An electron in a plane with charges 6 and −1 at a separation of 0.06: a lower bound from the local energy, built term by term

An electron moves in the xz plane around two fixed point charges on the z axis: A, of charge 6, at z = −0.03, and B, of charge −1, at z = 0.03. Its distances are a from A and b from B. E is the ground-state energy. In atomic units, without the constant Coulomb energy between A and B,
  H = −∇²/2 + V, with V = 1/b − 6/a.
A large variational calculation gives E ≈ −57.1965 (computed), and the continuum starts at 0. The task is to prove a lower bound without a basis set.

Use the elliptic coordinates λ = 50(a + b)/3 and μ = 50(a − b)/3, and let p = λ² − μ², so that λ ≥ 1, −1 ≤ μ ≤ 1 and V = 700μ/(3p) − 500λ/(3p). The lowest state is unique and has no nodes, so it is a function of λ and μ. With Δ = ∇²,
  |∇λ|² = 10000(λ² − 1)/(9p), |∇μ|² = 10000(1 − μ²)/(9p), ∇λ·∇μ = 0, Δλ = 10000λ/(9p), Δμ = −10000μ/(9p).

The local energy of φ = exp(−S) is
  W = Hφ/φ = V + ΔS/2 − |∇S|²/2.
For any state ψ of this form, integration by parts gives ⟨ψ|H − W|ψ⟩ = ∫|∇ψ − ψ∇φ/φ|²/2 ≥ 0, so E ≥ inf W (Barta's inequality). Here S must be finite inside the region. It may have cusps, but no kink across a line, which would add a delta function to W. W is concave in the coefficients of S, so optimizing them is a convex problem with one constraint for each configuration, and only a few constraints are active. Adding a multiple of f to S changes W at the rate Δf/2 − ∇S·∇f. It can raise the best bound by at most its coefficient times the sum of these rates, weighted by the active constraints' Lagrange multipliers. Limits are for ε → 0⁺. Where W diverges, the constraint is that its leading coefficient is not negative, and the rates are those of that coefficient. The rates use the printed coefficients. Multipliers and optimized values are only computed. The multipliers add up to 1, apart from those where W diverges, and negligible ones are left out. “Proved” means that W ≥ the bound, with its denominators cleared, was verified rigorously for all configurations by Bernstein subdivision. Proved bounds are rounded down, and the gaps and their percentages come from the bounds and E as printed.

Start with S = αλ + βμ, for which
  W = −5000α²(λ² − 1)/(9p) − 5000β²(1 − μ²)/(9p) + 500(10α − 3)λ/(9p) + 100(21 − 50β)μ/(9p).
With β = 0.39 and α = 0.342, E ≥ −65 is proved, which leaves a gap of 7.8 to the computed E.
At the optimum, the active constraints are:
  (1) λ = 1/ε + 1, μ = 1 (far away, on the axis, on the side of B): W → −5000α²/9, multiplier 0.67
  (2) λ = 1, μ = −0.54 (between A and B, 0.014 from A): multiplier 0.33
Constraint (2) lies on λ = 1, where
  W = −5000β²/9 + 500(10α − 3)/(9(1 − μ²)) + 100(21 − 50β)μ/(9(1 − μ²)).

Each new term comes from a scan of simple ones, with constants sized from the variational wave function. Every candidate in turn is added, with all the coefficients roughly optimized, and one is picked by how much of the gap it closes, with a penalty for a long Δf. The other candidates shown are sampled afterwards, favouring those that gain, but leaving out any that beat it or nearly tie. Pairs of the candidates shown are tried too, though some may be skipped. A pair is kept only if it looks clearly better than those tried that include the term picked and have no tiny coefficient. The search also tries dropping a term that it added earlier, or changing any constant in it. These tries are reported only when they are adopted.

Round 1. About 40 candidates are tried for a term γf, including these:
  f = λ², Δf = 20000(2λ² − 1)/(9p). It makes ε²W → −20000γ²/9 at λ = 1/ε + 1, μ = 0, so γ = 0.
  f = 1/(6 − μ), Δf = (20000(1 − μ²)/(6 − μ)³ − 10000μ/(6 − μ)²)/(9p).
  f = 1/(1.5 − μ), Δf = (20000(1 − μ²)/(1.5 − μ)³ − 10000μ/(1.5 − μ)²)/(9p).
  f = ln(3 + λ + μ), Δf = 10000/(3(3 + λ + μ)²(λ + μ)).
With all the coefficients optimized again:
  f | rates at (1), (2) | weighted sum | best γ | bound
  1/(6 − μ) | 0, 3.7 | 1.2 | 3.1 | −60.9
  1/(1.5 − μ) | 0, 130 | 43 | 0.019 | −63.9
  ln(3 + λ + μ) | 0, 180 | 59 | 0.068 | −61.5
Keep 1/(6 − μ), so that S = αλ + βμ + γ/(6 − μ).
With γ = 3, β = 0.3275 and α = 0.3313, E ≥ −61 is proved, which leaves a gap of 3.8.
At the optimum, the active constraints are:
  (1) λ = 1/ε + 1, μ = 1 (far away, on the axis, on the side of B): W → −5000α²/9, multiplier 0.76
  (2) λ = 1, μ = 0.23 (between A and B, 0.023 from B): multiplier 0.24
  (3) λ = 1, μ = ε − 1 (at A): εW → 2500α/9 + 2500β/9 + 2500γ/441 − 200, multiplier 0.51

Round 2. About 40 candidates are tried for a term δf, including these:
  f = 1/(2 − μ), Δf = (20000(1 − μ²)/(2 − μ)³ − 10000μ/(2 − μ)²)/(9p).
  f = μ²/(3 + λ), Δf = (20000(1 − 2μ²)/(3 + λ) − 10000λμ²/(3 + λ)² + 20000μ²(λ² − 1)/(3 + λ)³)/(9p).
  f = μ²/(1 + λ), Δf = (20000(1 − 2μ²)/(1 + λ) − 10000λμ²/(1 + λ)² + 20000μ²(λ² − 1)/(1 + λ)³)/(9p).
  f = ln(λ), Δf = 10000/(9λ²p).
With all the coefficients optimized again:
  f | rates at (1), (2), (3) | weighted sum | best δ | bound
  1/(2 − μ) | 0, 9.2, 31 | 18 | 0.0034 | −60.9
  μ²/(3 + λ) | 0, 210, −160 | −31 | −0.0048 | −60.8
  μ²/(1 + λ) | 0, 410, −350 | −80 | −0.0026 | −60.8
  ln(λ) | 0, 590, 280 | 280 | 0.014 | −58.1
Keep ln(λ), so that S = αλ + βμ + γ/(6 − μ) + δ ln(λ).
With δ = 0.014, γ = 3.3, β = 0.319 and α = 0.3234, E ≥ −58.14 is proved, which leaves a gap of 0.94.
At the optimum, the active constraints are:
  (1) λ = 1/ε + 1, μ = 1 (far away, on the axis, on the side of B): W → −5000α²/9, multiplier 0.43
  (2) λ = 1.43, μ = 0.23 (0.036 from B): multiplier 0.37
  (3) λ = 1.43, μ = −1 (on the axis, 0.013 from A): multiplier 0.2
Constraint (3) lies on μ = −1, where
  W = −5000δ/(9λ²) + 100(2450β + 50γ + 2450δ − 1029)/(441(λ² − 1)) + 500(10α − 3)λ/(9(λ² − 1)) − 5000(δ/λ + α)²/9.

Round 3. About 35 candidates are tried for a term ηf, including these:
  f = ln(3 − μ²), Δf = (20000(2μ² − 1)/(3 − μ²) + 40000(μ⁴ − μ²)/(3 − μ²)²)/(9p).
  f = ln(5 + λ²), Δf = (20000(2λ² − 1)/(5 + λ²) + 40000(λ² − λ⁴)/(5 + λ²)²)/(9p).
  f = λ². It makes ε²W → −20000η²/9 at λ = 1/ε + 1, μ = 0, so η = 0.
  f = ln(1.5 − μ²), Δf = (20000(2μ² − 1)/(1.5 − μ²) + 40000(μ⁴ − μ²)/(1.5 − μ²)²)/(9p).
With all the coefficients optimized again:
  f | rates at (1), (2), (3) | weighted sum | best η | bound
  ln(3 − μ²) | 0, −140, 530 | 54 | 0.00085 | −58.08
  ln(5 + λ²) | 0, 120, 220 | 88 | 0.0093 | −57.39
  ln(1.5 − μ²) | 0, −300, 2100 | 310 | 0.000096 | −58.09
Keep ln(5 + λ²), so that S = αλ + βμ + γ/(6 − μ) + δ ln(λ) + η ln(5 + λ²).
With η = 0.009, δ = 0.011, γ = 3.4, β = 0.3164 and α = 0.3212, E ≥ −57.399 is proved, which leaves a gap of 0.20.
At the optimum, the active constraints are:
  (1) λ = 4.3, μ = −1 (on the axis, 0.099 from A): multiplier 0.4
  (2) λ = 4.2, μ = 0.2 (0.12 from B): multiplier 0.27
  (3) λ = 1.26, μ = 0.23 (0.031 from B): multiplier 0.24
  (4) λ = 1.26, μ = −1 (on the axis, 0.0078 from A): multiplier 0.09

Round 4. About 35 candidates are tried for a term ζf, including these:
  f = ln(5 + λ² − μ²), Δf = (40000(λ² − μ² − λ⁴ + μ⁴)/(5 + λ² − μ²)² − 40000(1 − λ² − μ²)/(5 + λ² − μ²))/(9p).
  f = λμ, Δf = 0.
  f = 1/(2 − μ).
  f = μ², Δf = 20000(1 − 2μ²)/(9p).
With all the coefficients optimized again:
  f | rates at (1), (2), (3), (4) | weighted sum | best ζ | bound
  ln(5 + λ² − μ²) | −116, −107, 74.1, 794 | 14 | 0.0030 | −57.373
  λμ | 360, −180, −390, 370 | 35 | no gain (meaning under about 1% of what is left to gain)
  1/(2 − μ) | 3.5, 0.63, 5.5, 110 | 13 | 0.0038 | −57.350
  μ² | −64, 48, 520, −1900 | −59 | −0.0011 | −57.328
Keep μ², so that S = αλ + βμ + γ/(6 − μ) + δ ln(λ) + η ln(5 + λ²) + ζμ².
With ζ = −0.0011, η = 0.009, δ = 0.011, γ = 3.67, β = 0.309 and α = 0.32097, E ≥ −57.334 is proved, which leaves a gap of 0.14.
At the optimum, the active constraints are:
  (1) λ = 4.27, μ = 0.56 (0.11 from B): multiplier 0.5
  (2) λ = 1.26, μ = −0.79 (0.014 from A): multiplier 0.22
  (3) λ = 4.27, μ = −0.77 (0.11 from A): multiplier 0.19
  (4) λ = 1.26, μ = 0.58 (0.020 from B): multiplier 0.09

Round 5. Try other constants in the term ln(5 + λ²), written as ln(k + λ²):
  k = 1: −57.367
  k = 2: −57.272
  k = 10: −57.474
  k = 30: −57.767
Keep k = 2, so that S = αλ + βμ + γ/(6 − μ) + δ ln(λ) + η ln(2 + λ²) + ζμ².
With ζ = −0.0011, η = 0.0076, δ = 0.0079, γ = 3.675, β = 0.30883 and α = 0.32108, E ≥ −57.274 is proved, which leaves a gap of 0.078.
At the optimum, the active constraints are:
  (1) λ = 2.42, μ = 0.57 (0.056 from B): multiplier 0.46
  (2) λ = 2.42, μ = −0.79 (0.049 from A): multiplier 0.26
  (3) λ = 1/ε + 1, μ = 0 (far away, in the midplane): W → −5000α²/9, multiplier 0.15
  (4) λ = 1.09, μ = −0.79 (0.0090 from A): multiplier 0.11
  (5) λ = 1.09, μ = 0.58 (0.015 from B): multiplier 0.02
Constraint (3) lies on λ = 1/ε + 1, where
  W → −5000α²/9.

Round 6. About 35 candidates are tried for a term κf, including these:
  f = ln(10 + λ − μ), Δf = 100000/(9(10 + λ − μ)²(λ − μ)).
  f = ln(50 + λ²), Δf = (20000(2λ² − 1)/(50 + λ²) + 40000(λ² − λ⁴)/(50 + λ²)²)/(9p).
  f = μ²/(10 + λ), Δf = (20000(1 − 2μ²)/(10 + λ) − 10000λμ²/(10 + λ)² + 20000μ²(λ² − 1)/(10 + λ)³)/(9p).
  f = 1/(2 − μ).
  f = μ⁶, Δf = 20000(5μ⁴ − 6μ⁶)/(3p).
  f = ln(3 − μ²).
With all the coefficients optimized again:
  f | rates at (1), (2), (3), (4), (5) | weighted sum | best κ | bound
  ln(10 + λ − μ) | −0.75, −13, 0, 35, 130 | 2.7 | 0.014 | −57.262
  ln(50 + λ²) | 7.1, 7.5, 0, 47, 31 | 11 | 0.011 | −57.225
  μ²/(10 + λ) | 0.61, 0.39, 0, −7.6, −2.3 | −0.5 | no gain
  1/(2 − μ) | −10, 10, 0, 97, −71 | 7.3 | 0.00077 | −57.267
  μ⁶ | 170, 370, 0, 3400, 1200 | 570 | 0.0000096 | −57.269
  ln(3 − μ²) | −14, −16, 0, −150, −79 | −29 | −0.00021 | −57.268
Keep ln(50 + λ²), so that S = αλ + βμ + γ/(6 − μ) + δ ln(λ) + η ln(2 + λ²) + ζμ² + κ ln(50 + λ²).
With κ = 0.01, ζ = −0.0011, η = 0.0079, δ = 0.00861, γ = 3.68, β = 0.308687 and α = 0.3199, E ≥ −57.226 is proved, which leaves a gap of 0.030.

In all, S = 0.3199λ + 0.308687μ + 3.68/(6 − μ) + 0.00861 ln(λ) + 0.0079 ln(2 + λ²) − 0.0011μ² + 0.01 ln(50 + λ²)
gives E ≥ −57.226. The gap is 0.38% of the first one, and 0.052% of the binding energy. Optimized, all the terms give −57.225, and leaving out one that was added earlier would give:
  without 1/(6 − μ): −57.99
  without ln(λ): −57.95
  without ln(2 + λ²): −57.86
  without μ²: −57.285